Temple's bound with a proved gap for an 11-site piece of the triangular lattice in the Hubbard model

The sites, with one orbital each, lie on a triangular grid:

   1           2
 3   4   5   6   7   8
       9  10  11

The 17 nearest-neighbour bonds are 3–4–5–6–7–8, 9–10–11, 1–3, 1–4, 2–6, 2–7, 4–9, 5–9, 5–10, 6–10, 6–11 and 7–11. The Hamiltonian is H = −t Σ hᵢⱼ + U Σ nᵢ↑nᵢ↓, where hᵢⱼ = Σσ (c†ᵢσ cⱼσ + h.c.) hops along a bond. Here t = 1 and U = 4, so energies are in units of t.

With four electrons and total spin 1, this finite lattice model has 1,485 multiplets, with energies E₀ ≤ E₁ ≤ …. We bound E₀ from both sides, using only products of the Hamiltonian with vectors.

Bounds are rounded outwards: lower ones (including Temple's ρ) down, and upper ones (the mean energies) up. Differences and percentages come from the printed numbers.

Temple's inequality says that a state with mean energy m and variance σ² gives E₀ ≥ m − σ²/(ρ − m), provided that m < ρ ≤ E₁. It follows from ⟨(H − E₀)(H − ρ)⟩ ≥ 0. A Ritz value for E₁ is an upper bound, so it can't serve as ρ. But the repulsion is positive, so no level Eⱼ falls as U grows, and at U = 0 all are known. The one-electron levels are −3.5826, −2.4518, −1.4815, −0.3966, −0.2136, 0.6498, 0.8625, 1, 1.6610, 1.8820 and 2.0709. Listing their occupations from the lowest up, the free triplets begin:

level | occupations | energy
E₀ | 211 | −11.0985
E₁ | 2101 | −10.0136
E₂ | 121 | −9.9677
E₃ | 21001 | −9.8306
E₄ | 2011 | −9.0433
E₅ | 112 | −8.9974

The free E₁ gives ρ = −10.014, but at U = 4 the best trial state has m = −10.2996501, which leaves little room. So start from E₂ ≥ −9.968 and raise U in steps, with the start and the steps planned from the numerical low spectrum up to the final U. Eⱼ ≥ x means that at most j levels lie below x, so finding i of them in a window under x leaves at most j − i below the window, there and at all larger U. Residuals verify each value to 10⁻⁴ (<0.01 s in all, without the planning).

U | known | eigenvalues found below that | conclusion
0.15 | E₂ ≥ −9.968 | −9.9723 | E₁ ≥ −9.973

So ρ = −9.973 is valid at U = 4. The trial states are Lanczos vectors grown from the free ground triplet, which has Σ⟨nᵢ↑nᵢ↓⟩ = 2×0.0031 + 0.0087 + 0.0228 + 0.0482 + 0.0641 + 0.0362 + 0.0007 + 0.0241 + 0.0545 + 0.0198 = 0.2853, and so m ≈ −11.0985 + 4×0.2853. The tridiagonal matrix begins with −9.96, 0.07, −2.78, −2.62, −2.85 on its diagonal and 1.81, 2.12, 3.56, 3.24 beside it. Lehmann's bound is Temple's for the vector of the same Krylov space that makes it highest. Widths are shares of the 0.343 that m gains in all.

Lanczos steps | m ≥ E₀ | σ² | ρ − m | Temple | width | Lehmann | width
0 | −9.957 | 3.26 | −0.016 | no bound | – | no bound | –
1 | −10.272 | 0.133 | 0.299 | −10.72 | 131% | −10.70 | 125%
2 | −10.291 | 0.0332 | 0.318 | −10.40 | 32% | −10.374 | 24%
3 | −10.2968 | 0.00997 | 0.3238 | −10.328 | 9.1% | −10.319 | 6.5%
4 | −10.2986 | 0.00469 | 0.3256 | −10.314 | 4.5% | −10.3071 | 2.5%
6 | −10.2994 | 0.000558 | 0.3264 | −10.3012 | 0.52% | −10.3005 | 0.32%
8 | −10.29961 | 0.000180 | 0.32661 | −10.30017 | 0.16% | −10.29986 | 0.073%
10 | −10.2996501 | 0.0000163 | 0.3266501 | −10.299701 | 0.015% | −10.299683 | 0.0096%

Taking E₀ ≈ −10.2996501, after one step the upper bound is off by 0.028 and Temple's by 0.42. The inequality allows the admixed states to sit at ρ, 0.327 above E₀, while their typical excitation energy σ²/(m − E₀) is 0.133/0.028 ≈ 4.8. The numerical E₁ ≈ −9.314 in place of ρ would narrow Temple's last bracket by a factor of 3.02. Temple's last bound is −10.299701, and Lehmann's best gives −10.299683 ≤ E₀ ≤ −10.2996501. This triplet is nondegenerate, with the next at least 0.3266501 higher.